Raising a lower bound a few operators at a time: the π electrons of 2-azetidinone with its C3–C4 bond stretched to 1.90 Å

2-azetidinone (C₃H₅NO, SMILES O=C1CCN1, with its heavy atoms numbered from the left), with its C3–C4 bond stretched from 1.54 to 1.90 Å. Bond lengths in Å: O–C2 1.20. We keep 4 electrons in 3 localized RHF/6-31G orbitals, and freeze the other 34. Filled in the mean field: 1 = π(O–C2), 2 = p(N). Empty: 3 = π*(O–C2).

Let a_p and b_p remove an up and a down electron from orbital p, and E_pq = a_p†a_q + b_p†b_q. Then H = Σ h_pq E_pq + ½ Σ (pq|rs) (E_pq E_rs − δ_qr E_ps) is defined by these rounded integrals, with h_pq = h_qp and (pq|rs) = (qp|rs) = (rs|pq). Any others are set to zero. That can drop small repulsion integrals, apart from their mean field, which we add to h. With that and the rounding, this H is only a model of the active space. Energies are in millihartree.
h11 = −1629, h22 = −1591, h33 = −1245, h12 = −66, h13 = −7, h23 = 7
(11|11) = 605, (11|22) = 263, (11|33) = 492, (22|22) = 596, (22|33) = 369, (33|33) = 534
(12|12) = 11, (13|13) = 137, (23|23) = 65
(11|12) = −13, (11|13) = 109, (11|23) = −69, (22|13) = −56, (22|23) = 98, (33|12) = 16, (33|13) = −22, (33|23) = −52
(12|13) = −33, (12|23) = −11

E₀ is the lowest energy of this finite-basis H for N↑ = 2 up and N↓ = 2 down electrons. Write u_p = a_p†a_p and d_p = b_p†b_p for the occupations. ⟨H⟩ is linear in the moments, the expectation values of normal-ordered products, which make up the reduced density matrices (RDMs). As H is real, we can take the state to be real, so that a product and its adjoint have the same moment. We also average every state over exchanging up and down, so that ⟨d1⟩ = ⟨u1⟩ and so on. Minimizing ⟨H⟩ over all values of the moments that meet a chosen set of necessary conditions is a semidefinite program, and gives a lower bound (the variational 2-RDM method, or bootstrap).

The N-representability conditions that we impose are:
- Sum rules: ⟨(N↑ − 2)X⟩ = ⟨(N↓ − 2)X⟩ = 0, where X is 1, a_p†a_q or b_p†b_q.
- Box bounds: a product of occupations has a moment between 0 and 1, and any other moment is within ±0.5.
- ⟨A†A⟩ ≥ 0 for each single operator A that is a product of one or two creators or annihilators.
- The square O†O has ⟨O†O⟩ ≥ 0 for every real combination O of the operators in a chosen basis, so that their moment matrix ⟨A†B⟩ is positive semidefinite. It has a block for each way of changing N↑ and N↓, up to exchanging them: a†a (with b†b and 1), a†b, aa, ba, a†a†, a†b†, a and a†. Complete blocks give the P (pair), Q (hole pair) and G (particle–hole) conditions. With only two holes, Q alone would already be exact.

This H is small enough to diagonalize, so we do that first. To make a trial state, we take the main kets of the exact lowest state, and optimize and round their amplitudes. This trial state, which we don't normalize, gives an upper bound. In its kets, pq creates the singlet pair a_p†b_q† + a_q†b_p†, and pp creates a_p†b_p†.
ψ = 500|11 22⟩ − 70|22 33⟩ − 24|11 33⟩ − 16|13 22⟩ − 5|12 33⟩
Its energy is U ≈ −4231.483, and its correlation energy, counted from its first ket, is 22. The orbitals hold 1.96, 2.00 and 0.05 electrons, each rounded separately. By the gap we mean U minus the lower bound, and by a gain or loss a rise or fall of the lower bound. We also solve with complete blocks beforehand, and use that bound and E₀ to judge our progress and decide when to stop.

We start with an empty basis. The bound is then −5830.

At each step we look for single operators or small groups that would rule out the current minimizer, and shortlist them, mainly by cheap estimates that use ψ. We try each candidate by solving again, and keep the one that raises the bound most per operator. Those that we show or work through are picked afterwards: the winner, and a sample that favours large gains and violations. Choices are made before rounding, and ties or very near ties are broken arbitrarily. Gains, losses and computed bounds follow from the rounded gaps, so a very small gain or loss shows as zero. Moments, matrix entries, weights and other diagnostics are each rounded from unrounded values, so they can disagree in the last digits, or show as zero when small. Numbers are computed in floating point unless they are called proved. Proved bounds are rounded outwards, and the windows between them come from the printed numbers, as do percentages. By the minimizer we mean the optimal moments, taken near their analytic centre if they aren't unique.

The dual solution is a certificate: it writes ⟨H⟩ as the bound plus nonnegative terms, such as weighted squares. A term's slack is its value in ψ, so the slacks add up to the gap and show where the bound, or ψ, falls short. In a tight certificate, an operator's square can therefore have a large weight only if the operator nearly annihilates ψ. A certificate's split into squares isn't unique, so squares that we quote in different places can come from different splits.

Step 1. The gap is 1599. We try 22 candidates, and show 14.
Terms with most slack, taking at most one from each block: 328(0.5 − ⟨d2a1†a3⟩) has 173; 334(0.5 − ⟨d1a2†a3⟩) has 167; 334(0.5 + ⟨d2a2†a3⟩) has 167.
(a) The minimizer has ⟨d1a2†a3⟩ = 0.5 (0.00 in ψ; coefficient −276 in ⟨H⟩, counting every term with this moment), ⟨u2⟩ = 1, ⟨u3⟩ = 0, ⟨u1d2⟩ = 1, ⟨u1d3⟩ = 0 and ⟨a2†a3⟩ = 0.25. For O = a1†b2 + a1†b3,
⟨O†O⟩ = [⟨u2⟩ − ⟨u1d2⟩] + [⟨u3⟩ − ⟨u1d3⟩] + 2[⟨a2†a3⟩ − ⟨d1a2†a3⟩] = 0.00 + 0.00 − 0.50 = −0.50, against 0.039 in ψ.
Adding a1†b2 and a1†b3 would constrain ⟨d1a2†a3⟩, whose box-bound term has slack 167. They gain 167.
(b) The minimizer has ⟨a1†b2†b1a2⟩ = −0.5 (0.00 in ψ; coefficient 22 in ⟨H⟩) and ⟨a1†b2†b3a2⟩ = 0.5 (0.00 in ψ; coefficient −44 in ⟨H⟩). For A = a1†b1, B = a2†b2, C = a1†b3 and D = a2†b3,
⟨A†A⟩ = ⟨u1⟩ − ⟨u1d1⟩ = 0
⟨A†B⟩ = −⟨a1†b2†b1a2⟩ = 0.5, ⟨B†B⟩ = ⟨u2⟩ − ⟨u2d2⟩ = 0
⟨A†C⟩ = ⟨a1†a3⟩ − ⟨d1a1†a3⟩ = 0.75, ⟨B†C⟩ = −⟨a1†b2†b3a2⟩ = −0.5, ⟨C†C⟩ = ⟨u3⟩ − ⟨u1d3⟩ = 0
⟨A†D⟩ = −⟨a1†b2†b1a3⟩ = −0.5, ⟨B†D⟩ = ⟨a2†a3⟩ − ⟨d2a2†a3⟩ = 0.75, ⟨C†D⟩ = −⟨d3a1†a2⟩ = 0, ⟨D†D⟩ = ⟨u3⟩ − ⟨u2d3⟩ = 0
So O = A − B − 0.8C + 0.8D has ⟨O†O⟩ = −5.0, against 0.01 in ψ.
Adding a1†b1, a1†b3, a2†b2 and a2†b3 would constrain ⟨d2a2†a3⟩, ⟨d1a1†a3⟩, ⟨a1†b2†b1a3⟩, ⟨a1†b2†b3a2⟩ and ⟨a1†b2†b1a2⟩, whose box-bound terms have slack 167 + 156 + 66 + 22 + 11 = 422. They gain 888.
Gains from other candidates: u1, a1†a2, u2 and b1†b3 → 464; a1†b1, a1†b3 and a2†b2 → 389; a1†b1, a2†b2 and a2†b3 → 510; a1†b1 and a3†b3 → 137; b1a2, b3a2, b2a3 and b3a3 → 347; a1†b1† and a1†b3† → 356; a1†b1† and a3†b1† → 356; a1†b2†, a3†b1† and a3†b2† → 262; a1†b2† and a3†b2† → 164; a1†b3† and a3†b1† → 137; a2†b1† and a2†b3† → 164; a2†b2† and a2†b3† → 433.
We keep a1†b1, a1†b3, a2†b2 and a2†b3. Since a1†b3 puts an electron into the nearly full π(O–C2), it nearly annihilates ψ, and its square averages to only 0.019 there. The new certificate has a1†b3 in the square of a1†b3 − 0.99 a1†b1 − 0.09 a2†b3 + 0.07 a2†b2, with weight 332, and its cross terms with a1†b3 supply all of the coefficient −44 of ⟨a1†b2†b3a2⟩ in ⟨H⟩.

Step 2. The gap is 711. We try 22 candidates, and show 10.
Terms with most slack: 274(0.5 + ⟨a1†b3†b1a3⟩) has 137; 274(0.5 + ⟨a1†b1†b3a3⟩) has 100.
(a) The minimizer has ⟨d1a1†a2⟩ = 0.5 (0.00 in ψ; coefficient −52 in ⟨H⟩), ⟨u1⟩ = 1, ⟨u1d1⟩ = 1 and ⟨u1d2⟩ = 1. For O = a1†b1 + a2†b1,
⟨O†O⟩ = [⟨u1⟩ − ⟨u1d1⟩] + [⟨u1⟩ − ⟨u1d2⟩] − 2⟨d1a1†a2⟩ = 0.00 + 0.00 − 1.00 = −1.00, against less than 0.01 in ψ.
Adding a2†b1 would constrain ⟨a1†b1†b3a2⟩, ⟨a1†a2⟩, ⟨d1a1†a2⟩ and ⟨d2a1†a2⟩, whose box-bound terms have slack 66 + 46 + 30 + 4 = 146. It gains 260.
(b) The minimizer has ⟨a1†b3†b1a3⟩ = −0.5 (0.00 in ψ; coefficient 274 in ⟨H⟩), ⟨u3⟩ = 0 and ⟨u3d3⟩ = 0. For O = a1†b1 − a3†b3,
⟨O†O⟩ = [⟨u1⟩ − ⟨u1d1⟩] + [⟨u3⟩ − ⟨u3d3⟩] + 2⟨a1†b3†b1a3⟩ = 0.00 + 0.00 − 1.00 = −1.00, against less than 0.01 in ψ.
Adding a3†b3 would constrain ⟨a1†b3†b1a3⟩, ⟨d3a1†a3⟩, ⟨a2†b3†b2a3⟩ and ⟨d3a2†a3⟩, whose box-bound terms have slack 137 + 69 + 65 + 34 = 305. It gains 304.
(c) The minimizer has ⟨u1u3⟩ = 0. For O = a1†a3 + b1†b3,
⟨O†O⟩ = 2[⟨u3⟩ − ⟨u1u3⟩] + 2⟨a1†b3†b1a3⟩ = 0.00 − 1.00 = −1.00, against 0.04 in ψ.
Adding a1†a3 and b1†b3 would constrain ⟨a1†b3†b1a3⟩, whose box-bound term has slack 137. They gain 123.
Gains from other candidates: a1†a3, a2†a3 and d3 → 179; u3, b1†b3 and b2†b3 → 179; a3†b2 → 52; b3a1 and b1a3 → 123; a1†b1†, a2†b3† and a3†b2† → 131; a1†b3†, a2†b2† and a3†b1† → 159; a1†b3† and a3†b1† → 137.
We keep a3†b3, which flips the spin in π*(O–C2). The new certificate has a3†b3 in the square of a3†b3 − 0.37 a1†b1 − 0.18 a1†b3 − 0.18 a2†b2 + …, with weight 370, and its cross terms with a3†b3 supply all of the coefficient 274 of ⟨a1†b3†b1a3⟩ in ⟨H⟩.

Step 3. The gap is 407. We try 22 candidates, and show 11.
Terms with most slack: 274(0.5 + ⟨a1†b1†b3a3⟩) has 100; 132(0.5 − ⟨a1†b1†b3a2⟩) has 66.
(a) The minimizer has ⟨d2a1†a2⟩ = 0.5 (0.00 in ψ; coefficient 0 in ⟨H⟩), ⟨u2⟩ = 1, ⟨u1d2⟩ = 1 and ⟨u2d2⟩ = 1. For O = a1†b2 + a2†b2,
⟨O†O⟩ = [⟨u2⟩ − ⟨u1d2⟩] + [⟨u2⟩ − ⟨u2d2⟩] − 2⟨d2a1†a2⟩ = 0.00 + 0.00 − 1.00 = −1.00, against 0.02 in ψ.
Adding a1†b2 would constrain ⟨a1†a2⟩, ⟨d1a1†a2⟩, ⟨a1†b3†b2a2⟩ and ⟨d2a1†a2⟩, whose box-bound terms have slack 39 + 37 + 22 + 11 = 109. It gains 112.
(b) The minimizer has ⟨d1a1†a2⟩ = 0.5 (0.00 in ψ; coefficient −52 in ⟨H⟩), ⟨u1⟩ = 1 and ⟨u1d1⟩ = 1. For O = a1†b1 + a2†b1,
⟨O†O⟩ = [⟨u1⟩ − ⟨u1d1⟩] + [⟨u1⟩ − ⟨u1d2⟩] − 2⟨d1a1†a2⟩ = 0.00 + 0.00 − 1.00 = −1.00, against less than 0.01 in ψ.
Adding a2†b1 would constrain ⟨a1†b1†b3a2⟩, ⟨a1†a2⟩, ⟨d1a1†a2⟩, ⟨d2a1†a2⟩ and ⟨a1†a3⟩, whose box-bound terms have slack 66 + 39 + 37 + 11 + 0 = 153. It gains 192.
Gains from other candidates: a1†a3 and b2†b1 → 66; a1†a3 and b3†b1 → 67; a1†b2, a2†b1 and a3†b1 → 343; a1†b2, a2†b1 and a3†b2 → 288; b1a1, b2a2 and b3a3 → 72; a1†b1† and a2†b3† → 66; a1†b1† and a3†b3† → 114; a1†b3† and a2†b3† → 96; a3†b1† and a3†b2† → 96.
We keep a2†b1, which moves an electron from π(O–C2) to p(N) and flips its spin. Since a2†b1 puts an electron into the nearly full p(N), it nearly annihilates ψ, and its square averages to only 0.0022 there. The new certificate has a2†b1 in the square of a2†b1 + 0.4 a2†b3 + 0.36 a1†b1 + 0.19 a1†b3 + …, with weight 351, and its cross terms with a2†b1 supply all of the coefficient −132 of ⟨a1†b1†b3a2⟩ in ⟨H⟩.

Step 4. The gap is 214.5. We try 22 candidates, and show 8.
(a) The minimizer has ⟨a1†a3⟩ = −0.5 (−0.03 in ψ; coefficient −28 in ⟨H⟩), ⟨a1†b1†b3a3⟩ = −0.5 (−0.14 in ψ; coefficient 274 in ⟨H⟩), ⟨u1⟩ = 1, ⟨u3⟩ = 0, ⟨u1d1⟩ = 1, ⟨u1d3⟩ = 0 and ⟨d1a1†a3⟩ = −0.5. For O = a1†b1 + a1†b3 − 0.7 a3†b1,
⟨O†O⟩ = [⟨u1⟩ − ⟨u1d1⟩] + [⟨u3⟩ − ⟨u1d3⟩] + 0.49[⟨u1⟩ − ⟨u1d3⟩] + 2[⟨a1†a3⟩ − ⟨d1a1†a3⟩] + 1.4⟨d1a1†a3⟩ + 1.4⟨a1†b1†b3a3⟩ = 0.00 + 0.00 + 0.49 + 0.00 − 0.70 − 0.70 = −0.91, against 0.27 in ψ.
Adding a3†b1 would constrain ⟨a1†b1†b3a3⟩, ⟨d1a1†a3⟩ and ⟨a1†a3⟩, whose box-bound terms have slack 100 + 1 + 0 = 101. It gains 86.7.
(b) The minimizer has ⟨u1u3⟩ = 0. For O = b1†b3 + 0.4 a3†a1,
⟨O†O⟩ = [⟨u3⟩ − ⟨u1u3⟩] + 0.16[⟨u1⟩ − ⟨u1u3⟩] + 0.8⟨a1†b1†b3a3⟩ = 0.00 + 0.16 − 0.40 = −0.24, against 0.067 in ψ.
Adding a3†a1 and b1†b3 would constrain ⟨a1†b1†b3a3⟩, whose box-bound term has slack 100. They gain 77.0.
Gains from other candidates: a1†a2 and b2†b3 → 22.0; a1†b2 → 33.0; a1†b2 and a3†b2 → 96.0; a3†b2 → 76.3; b1a1, b2a2 and b3a3 → 73.7; a1†b1†, a2†b2† and a3†b3† → 186.0.
We keep a3†b1, which moves an electron from π(O–C2) to π*(O–C2) and flips its spin. The new certificate has a3†b1 in the square of a1†b3 − 0.38 a3†b1 − 0.37 a3†b3 − 0.36 a1†b1 + …, with weight 359, and its cross terms with a3†b1 supply all of the coefficient 274 of ⟨a1†b1†b3a3⟩ in ⟨H⟩.

Step 5. The gap is 127.8. We try 22 candidates, and show 10.
(a) The minimizer has ⟨a1†b3†b2a2⟩ = 0.5 (0.00 in ψ; coefficient −44 in ⟨H⟩), ⟨u2⟩ = 0.74, ⟨u3⟩ = 0.37, ⟨u1d2⟩ = 0.74 and ⟨u2d3⟩ = 0.26. For O = a1†b2 + 0.9 a2†b3,
⟨O†O⟩ = [⟨u2⟩ − ⟨u1d2⟩] + 0.81[⟨u3⟩ − ⟨u2d3⟩] − 1.8⟨a1†b3†b2a2⟩ = 0.00 + 0.09 − 0.90 = −0.81, against 0.025 in ψ.
Adding a1†b2 would constrain ⟨a1†b3†b2a2⟩ and ⟨a1†b1†b2a2⟩, whose box-bound terms have slack 22 + 11 = 33. It gains 63.9.
(b) The minimizer has ⟨u1u2⟩ = 0.63 and ⟨u2u3⟩ = 0.12. For O = b1†b2 − 0.9 a2†a3,
⟨O†O⟩ = [⟨u2⟩ − ⟨u1u2⟩] + 0.81[⟨u3⟩ − ⟨u2u3⟩] − 1.8⟨a1†b3†b2a2⟩ = 0.11 + 0.20 − 0.90 = −0.59, against 0.025 in ψ.
Adding a2†a3 and b1†b2 would constrain ⟨a1†b3†b2a2⟩, whose box-bound term has slack 22. They gain 13.7.
(c) The minimizer has ⟨a2†b2†b3a3⟩ = −0.5 (−0.05 in ψ; coefficient 130 in ⟨H⟩), ⟨u1⟩ = 0.88, ⟨a1†a3⟩ = −0.05 and ⟨d2a1†a3⟩ = 0.07. For O = a3†b2 − 0.9 a2†b3 + 0.8 a2†b1,
⟨O†O⟩ = [⟨u2⟩ − ⟨u2d3⟩] + 0.81[⟨u3⟩ − ⟨u2d3⟩] + 0.64[⟨u1⟩ − ⟨u1d2⟩] + 1.8⟨a2†b2†b3a3⟩ − 1.6⟨a1†b3†b2a2⟩ − 1.44[⟨a1†a3⟩ − ⟨d2a1†a3⟩] = 0.48 + 0.09 + 0.09 − 0.90 − 0.80 + 0.17 = −0.87, against 0.90 in ψ.
Adding a3†b2 would constrain ⟨a2†b2†b3a3⟩ and ⟨a1†b3†b2a2⟩, whose box-bound terms have slack 59 + 22 = 81. It gains 65.4.
Gains from other candidates: a2†a1 and b1†b2 → 7.0; a1†b1†, a2†b2† and a3†b3† → 102.0; a1†b2† and a1†b3† → 29.5; a1†b3† and a2†b2† → 22.0; a1†b3† and a2†b3† → 22.0; a2†b2† and a3†b1† → 22.0; a2†b2† and a3†b2† → 31.7.
We keep a3†b2, which moves an electron from p(N) to π*(O–C2) and flips its spin.

Step 6. The gap is 62.4. We try 22 candidates, and show 9.
Terms with most slack: the square of a1†b3 − 0.63 a2†b1 − 0.54 a3†b3 − 0.5 a3†b1 + … with weight 184 has 23; 22(0.5 + ⟨a1†b1†b2a2⟩) has 11.
(a) The minimizer has ⟨a1†b1†b2a2⟩ = −0.5 (0.01 in ψ; coefficient 22 in ⟨H⟩), ⟨u1⟩ = 0.89, ⟨u2⟩ = 0.79 and ⟨u1d2⟩ = 0.79. For O = a1†b2 − 0.9 a2†b1,
⟨O†O⟩ = [⟨u2⟩ − ⟨u1d2⟩] + 0.81[⟨u1⟩ − ⟨u1d2⟩] + 1.8⟨a1†b1†b2a2⟩ = 0.00 + 0.08 − 0.90 = −0.82, against 0.034 in ψ.
Adding a1†b2 gains 56.4.
(b) The minimizer has ⟨u1u2⟩ = 0.68. For O = b1†b2 + 0.9 a2†a1,
⟨O†O⟩ = [⟨u2⟩ − ⟨u1u2⟩] + 0.81[⟨u1⟩ − ⟨u1u2⟩] + 1.8⟨a1†b1†b2a2⟩ = 0.11 + 0.17 − 0.90 = −0.62, against 0.034 in ψ.
Adding a2†a1 and b1†b2 gains 7.7.
(c) The minimizer has ⟨u2d2⟩ = 0.58 (1.00 in ψ) and ⟨u1d1⟩ = 0.79. For O = a1†b1† + a2†b2†,
⟨O†O⟩ = [1 − 2⟨u1⟩ + ⟨u1d1⟩] + [1 − 2⟨u2⟩ + ⟨u2d2⟩] + 2⟨a1†b1†b2a2⟩ = 0.01 + 0.00 − 1.00 = −0.99, against 0.03 in ψ.
Adding a1†b1† and a2†b2† gains 11.0.
Gains from other candidates: a1†a2, b2†b1 and d2 → 12.5; a1†b1† and a1†b3† → 34.6; a1†b1†, a2†b2† and a3†b3† → 58.1; a1†b1† and a3†b1† → 34.6; a1†b2† and a2†b2† → 19.4; a1†b3† and a2†b2† → 16.0.
We keep a1†b2, which moves an electron from p(N) to π(O–C2) and flips its spin. The new certificate has a1†b2 in the square of a1†b3 + 0.49 a3†b3 + 0.44 a1†b2 − 0.26 a1†b1 + …, with weight 645, and its cross terms with a1†b2 supply −150 of the coefficient −264 of ⟨a1†a2⟩ in ⟨H⟩.

If a square averages to −v at the minimizer, forcing it up to zero should raise the bound by about kv²/2, where k is its stiffness. A new operator often gains more than that, since it allows other squares too. One extra solve gives the stiffness of every square: 1/k = gᵀ(∇²Φ)⁻¹g, where g is the gradient of that average with respect to the independent moments, and Φ = −μ Σ log det is the interior-point solver's barrier, summed over the blocks and scalar inequalities, at the central path's point with μ = gap/200. These estimates can be a poor guide, so we leave them out at steps where box bounds account for much of the gap, and out of a step's table, or its set of worked examples, if that has an estimate far above the gap.

Step 7. The gap is 6.04. We try 22 candidates, and show 9.
Terms with most slack: the square of a1†b3 + 0.74 a3†b3 + 0.51 a1†b2 − 0.4 a1†b1 + … with weight 422 has 3.0; the square of a2†b2† with weight 346 has 0.8.
add | lowest eigenvector of the enlarged matrix | eigenvalue −v | eigenvector's square in ψ | k | kv²/2 | gain
a1†a3, a2†a3, b3†b1 | 0.9 a1†a3 + 0.4 a2†a3 + 0.1 b3†b1 | −0.0012 | 0.0014 | 96000 | 0.07 | 0.09
a1†b1†, a2†b2†, a3†b3† | 0.7 a2†b2† + 0.7 a1†b1† + 0.2 a3†b3† | −0.028 | 0.0023 | 11000 | 4.3 | 6.03
a1†b1†, a3†b1† | 0.9 a3†b1† + 0.4 a1†b1† | −0.0023 | 0.00037 | 120000 | 0.32 | 0.41
a1†b1†, a3†b3† | a1†b1† + 0.2 a3†b3† | −0.010 | 0.0003 | 37000 | 1.9 | 4.72
a1†b2†, a1†b3† | a1†b3† − 0.3 a1†b2† | −0.0010 | 0.00077 | 180000 | 0.09 | 0.12
a1†b3†, a2†b2†, a3†b3† | 0.9 a2†b2† − 0.4 a1†b3† + 0.1 a3†b3† | −0.012 | 0.0028 | 55000 | 4.0 | 5.23
a1†b3†, a2†b3† | 0.8 a1†b3† + 0.7 a2†b3† | −0.0061 | 0.00057 | 48000 | 0.89 | 0.65
a2†b2†, a3†b3† | a2†b2† + 0.1 a3†b3† | −0.010 | 0.0030 | 47000 | 2.4 | 4.46
a3†b1†, a3†b3† | a3†b1† − 0.04 a3†b3† | −0.0013 | 0.00003 | 250000 | 0.21 | 0.21
We keep a1†b1† and a3†b3†. To see why a1†b1† and a3†b3† go together, note that a1†b1†|22 33⟩ = a3†b3†|11 22⟩. These kets have amplitudes −70 and 500 in ψ, so they cancel in a1†b1† + 0.14 a3†b3†. Its square averages to 0 in ψ, against 0.019 for a1†b1† alone. The new certificate has a3†b3† in the square of a1†b1† + 0.14 a3†b3†, with weight 889, and its cross terms with a3†b3† supply 255 of the coefficient 274 of ⟨a1†b1†b3a3⟩ in ⟨H⟩.

Step 8. The gap is 1.319. We try 12 candidates, and show 6.
(a) The minimizer has ⟨u3⟩ = 0.029 (0.023 in ψ). For A = a1†b3† and B = a1†b1†,
⟨A†A⟩ = 1 − ⟨u1⟩ − ⟨u3⟩ + ⟨u1d3⟩ = 0
⟨A†B⟩ = −⟨a1†a3⟩ + ⟨d1a1†a3⟩ = −0.0067, ⟨B†B⟩ = 1 − 2⟨u1⟩ + ⟨u1d1⟩ = 0.020
So O = A + 0.3B has ⟨O†O⟩ = −0.0022, against 0.00010 in ψ.
Adding a1†b3† would give the enlarged matrix the lowest eigenvalue −0.0026, whose eigenvector's square has stiffness 180000, which suggests a gain of 0.61. It gains 0.808.
(b) The minimizer has ⟨a1†b1†b2a2⟩ = −0.004 (0.007 in ψ; coefficient 22 in ⟨H⟩) and ⟨u2d2⟩ = 0.990 (0.998 in ψ). For A = a2†b2†, B = a1†b1† and C = a3†b3†,
⟨A†A⟩ = 1 − 2⟨u2⟩ + ⟨u2d2⟩ = 0.002
⟨A†B⟩ = ⟨a1†b1†b2a2⟩ = −0.004, ⟨B†B⟩ = 1 − 2⟨u1⟩ + ⟨u1d1⟩ = 0.020
⟨A†C⟩ = ⟨a2†b2†b3a3⟩ = −0.062, ⟨B†C⟩ = ⟨a1†b1†b3a3⟩ = −0.139, ⟨C†C⟩ = 1 − 2⟨u3⟩ + ⟨u3d3⟩ = 0.97
So O = A + 0.9B + 0.2C has ⟨O†O⟩ = −0.025, against 0.0007 in ψ.
Adding a2†b2† would give eigenvalue −0.014 and stiffness 19000, so we expect 1.9, except that a gain can't exceed the gap. It gains 1.314.
(c) The minimizer has ⟨u3d3⟩ = 0.028 (0.022 in ψ) and ⟨d3a1†a2⟩ = −0.0010 (0.0018 in ψ; coefficient 64 in ⟨H⟩). For A = u3, B = d3 and C = b2†b1,
⟨A†A⟩ = ⟨u3⟩ = 0.0293
⟨A†B⟩ = ⟨u3d3⟩ = 0.02822, ⟨B†B⟩ = ⟨u3⟩ = 0.0293
⟨A†C⟩ = ⟨d3a1†a2⟩ = −0.0010, ⟨B†C⟩ = ⟨u3a1†a2⟩ = 0.0036, ⟨C†C⟩ = ⟨u1⟩ − ⟨u1u2⟩ = 0.0064
So O = A − B + 0.7C has ⟨O†O⟩ = −0.0011, against 0.0031 in ψ.
Adding u3, b2†b1 and d3 would give eigenvalue −0.00045 and stiffness 370000, so we expect 0.037. They gain 0.040.
Gains from other candidates: a1†b2† → 0.454; a2†b1† → 0.454; a2†b3† → 0.473.
We keep a2†b2†, which puts a pair into p(N). Note that a2†b2†|11 33⟩ = a3†b3†|11 22⟩. These kets have amplitudes −24 and 500 in ψ, so they cancel in a2†b2† + 0.048 a3†b3†. Its square averages to 0 in ψ, against 0.0022 for a2†b2† alone. The new certificate has a2†b2† in the square of a2†b2† + 0.2 a1†b1† + 0.08 a3†b3†, with weight 455, and its cross terms with a2†b2† supply 71 of the coefficient 130 of ⟨a2†b2†b3a3⟩ in ⟨H⟩.

With 12 operators added, the bound is −4231.488 and the gap is 0.005. We stop here, because little is left to gain in this way.

Completing every block, which gives all of P, Q and G, would leave a gap of 0.005. Adding the T1 and T2 conditions as well, ⟨O†O + OO†⟩ ≥ 0 for every cubic O, would leave 0.005.

For a proof in whole numbers, we take the conditions that we chose, and leave out operators or split blocks wherever that loses little. We then search for whole numbers near their sum-of-squares certificate for 20⟨H⟩, by lattice reduction and simulated annealing. Each Gram matrix Z below is given by its lower triangle. It is positive semidefinite, since in Gaussian elimination every pivot is positive, and so Σ Z_AB ⟨A†B⟩ ≥ 0.

a2†b3: 11715
a1†b1: 1440 10718
a2†b2: −6420 −220 6908
a3†b3: −194 −2740 −1300 6653
a2†b1: 3902 1792 346 −98 5320
a1†b3: 434 −2705 628 2543 1413 4199
a1†b2: 677 −198 728 98 1707 765 659
a3†b1: 0 −41 −188 −49 −226 −418 −93 59
a3†b2: −583 −120 279 53 −237 0 −48 0 30
Pivots: 11715, 10541, 3359, 5478, 1856, 2172, 0.77, 0.03, 0.04

a1†b1†: 15852
a2†b2†: 1927 9295
a3†b3†: 2322 717 361
Pivots: 15852, 9061, 0.02

Sum rules: (N↑ − 2)(−29561 + 6060 u1 + 1280 a1†a2 − 3600 a1†a3 + 4020 u2 − 2880 a2†a3 + 8140 u3 + 6966 d1 + 2148 b1†b2 + 3228 b1†b3 + 9533 d2 − 4442 b2†b3 + 16972 d3)
Subtract the averages of all these from 20⟨H⟩. For example, these coefficients of 20⟨H⟩ split as follows:
⟨a1†a2⟩: −5280 = 296 (a†b) − 5576 (sum rules)
⟨a1†a3⟩: −560 = 2296 (a†b) − 2856 (sum rules)
⟨d1a1†a3⟩: 8720 = 5492 (a†b) + 3228 (sum rules)
⟨u2a1†a3⟩: −3600 = −3600 (sum rules)
⟨a1†b1†b2a2⟩: 440 = −3414 (a†b) + 3854 (a†b†)
⟨a1†b3†b1a3⟩: 5480 = 5480 (a†b)
⟨d2a1†a3⟩: −4480 = −7708 (a†b) + 3228 (sum rules)
⟨a1†b1†b3a3⟩: 5480 = 836 (a†b) + 4644 (a†b†)
⟨d3a1†a3⟩: −1760 = −4988 (a†b) + 3228 (sum rules)
⟨a2†b2†b3a3⟩: 2600 = 1166 (a†b) + 1434 (a†b†)
Every moment cancels, and the remainder is −84630.
So E₀ ≥ −84630/20. The computed bound was −4231.488, so this shorter proof gives up 0.012.

With the trial state, we have proved −4231.500 ≤ E₀ ≤ −4231.483, a window of 0.017, or 0.077% of ψ's correlation energy. Our earlier diagonalization gave E₀ ≈ −4231.488, so the lower bound is off by 0.012 and the upper by 0.005.